Closed walks for free fermions on an infinite decorated chain of three sites per cell

Each site has one fermion mode, and the number of particles is free. H is the sum of h over all shifts of the site numbers by multiples of 3. Enclose the ground-state energy per cell, e₀, for
  (a) h = (−3c₁†c₂ − 3c₁†c₃ − 2c₂†c₄ − c₂†c₅ − 2c₃†c₄ − c₃†c₆ + h.c.) + 2c₁†c₁ + c₂†c₂ + c₃†c₃
  (b) h = (−c₁†c₂ − c₁†c₃ − c₂†c₄ − c₂†c₅ − c₃†c₄ − c₃†c₆ + h.c.) − c₁†c₁ + c₂†c₂ + c₃†c₃
  (c) h = (−c₁†c₂ − c₁†c₃ − c₂†c₄ − c₂†c₅ − c₃†c₄ − c₃†c₆ + h.c.)

Bounds, including intermediate ones, are rounded outwards (lower ones down, upper ones up). Percentages come from the rounded numbers as printed.

(a) Let T be the one-particle matrix, with traces per cell. Filling its negative levels gives e₀ = (tr T − S)/2, with S = tr |T|. S is bounded through the traces of powers of T, which are sums over closed walks. Here tr T = 4. Applied to each site's unit vector, T, T² and T³ give the nonzero amplitudes (with × marking repeats)
  site 1: {−3 ×2, −2 ×2, 2}, {−7 ×2, −3 ×2, 2 ×2, 3 ×2, 12 ×2, 30}, {−121 ×2, −94 ×2, −26 ×2, −19 ×2, −12 ×2, −3 ×2, −2 ×2, 34 ×2, 114}
  site 2 (and 3, in another order): {−3, −2, −1 ×2, 1}, {−7, −3, 1 ×2, 2, 3, 4 ×2, 6 ×2, 13, 16}, {−121, −94, −26, −19, −12 ×2, −9 ×2, −8 ×2, −3, −2 ×3, −1 ×2, 28, 35}
Their squared norms add up to tr T² = 30 + 2·16 = 62, tr T⁴ = 1330 + 2·602 = 2534 and tr T⁶ = 64650 + 2·27124 = 118898. By Hölder's inequality, √((tr T²)³/tr T⁴) ≤ S ≤ √(n tr T²) for n sites. That is √(62³/2534) ≤ S ≤ √(3·62), or 9.6980 ≤ S ≤ 13.6382.

By the rows' sums of absolute values, every level has a size x between 0 and 12. Sum over the levels a polynomial that is nonnegative there, and whose only odd power is x:
  (x − 4)²(12 − x)(x + 20) = −x⁴ + 288x² − 2048x + 3840, so S ≤ (−2534 + 288·62 + 3840·3)/2048 ≤ 13.1065
  (x² − 9x + 15)²(x² + 18x + 96) = x⁶ − 117x⁴ + 6021x² − 21870x + 21600, so S ≤ (118898 − 117·2534 + 6021·62 + 21600·3)/21870 ≤ 11.9123
  x(x − 6)²(12 − x)(x² + 24x + 162) = −x⁶ + 234x⁴ − 18792x² + 69984x, so S ≥ (118898 − 234·2534 + 18792·62)/69984 ≥ 9.8743
Finally, e₀ = (4 − S)/2.

Hence −3.9562 ≤ e₀ ≤ −2.9371, a gap of 21% of the upper bound's depth below the spectrum's mean (at 2). A grid of wavevectors gives −3.622 (uncertified).

(b) Here tr T = 1. Applied to each site's unit vector, T, T² and T³ give the nonzero amplitudes
  site 1: {−1 ×5}, {1 ×8, 2 ×2, 5}, {−9, −8 ×4, −6 ×2, −2 ×6, −1 ×4}
  site 2 (and 3): {−1 ×4, 1}, {−1 ×2, 1 ×8, 2, 5}, {−9 ×2, −8 ×2, −3 ×2, −2 ×5, −1 ×4, 1 ×2, 5}
So tr T² = 5 + 2·5 = 15, tr T⁴ = 41 + 2·39 = 119 and tr T⁶ = 437 + 2·359 = 1155. By Hölder's inequality, √(15³/119) ≤ S ≤ √(3·15), or 5.3255 ≤ S ≤ 6.7083.

Now x ≤ 5:
  (x − 2)²(5 − x)(x + 9) = −x⁴ + 57x² − 196x + 180, so S ≤ (−119 + 57·15 + 180·3)/196 = 319/49 ≤ 6.5103
  (x² − 5x + 5)²(x² + 10x + 30) = x⁶ − 35x⁴ + 575x² − 1250x + 750, so S ≤ (1155 − 35·119 + 575·15 + 750·3)/1250 = 6.292
  x(2x − 5)²(5 − x)(8x² + 80x + 225) = −32x⁶ + 1300x⁴ − 18125x² + 28125x, so S ≥ (32·1155 − 1300·119 + 18125·15)/28125 ≥ 5.4803
Finally, e₀ = (1 − S)/2.

Hence −2.646 ≤ e₀ ≤ −2.2401, a gap of 15% of the upper bound's depth below the spectrum's mean (at 1/2). A grid of wavevectors gives −2.543.

(c) Here tr T = 0. Applied to each site's unit vector, T, T² and T³ give the nonzero amplitudes
  site 1: {−1 ×4}, {1 ×8, 2 ×2, 4}, {−8 ×4, −4 ×3, −3 ×4, −2 ×2, −1 ×4}
  site 2 (and 3): {−1 ×4}, {1 ×10, 2, 4}, {−8 ×2, −7 ×2, −4 ×4, −3 ×2, −2 ×4, −1 ×4}
So tr T² = 4 + 2·4 = 12, tr T⁴ = 32 + 2·30 = 92 and tr T⁶ = 352 + 2·328 = 1008. By Hölder's inequality, √(12³/92) ≤ S ≤ √(3·12), or 4.3338 ≤ S ≤ 6.

Now x ≤ 4:
  (2x − 3)²(4 − x)(x + 7) = −4x⁴ + 139x² − 363x + 252, so S ≤ (−4·92 + 139·12 + 252·3)/363 = 2056/363 ≤ 5.6640
  (x² − 5x + 5)²(x² + 10x + 30) = x⁶ − 35x⁴ + 575x² − 1250x + 750, so S ≤ (1008 − 35·92 + 575·12 + 750·3)/1250 = 5.5504
  x(x − 2)²(4 − x)(x² + 8x + 18) = −x⁶ + 26x⁴ − 232x² + 288x, so S ≥ (1008 − 26·92 + 232·12)/288 = 175/36 ≥ 4.8611
Finally, e₀ = −S/2.

Hence −2.7752 ≤ e₀ ≤ −2.4305, a gap of 14% of the upper bound's depth below the spectrum's mean (at 0). A grid of wavevectors gives −2.637.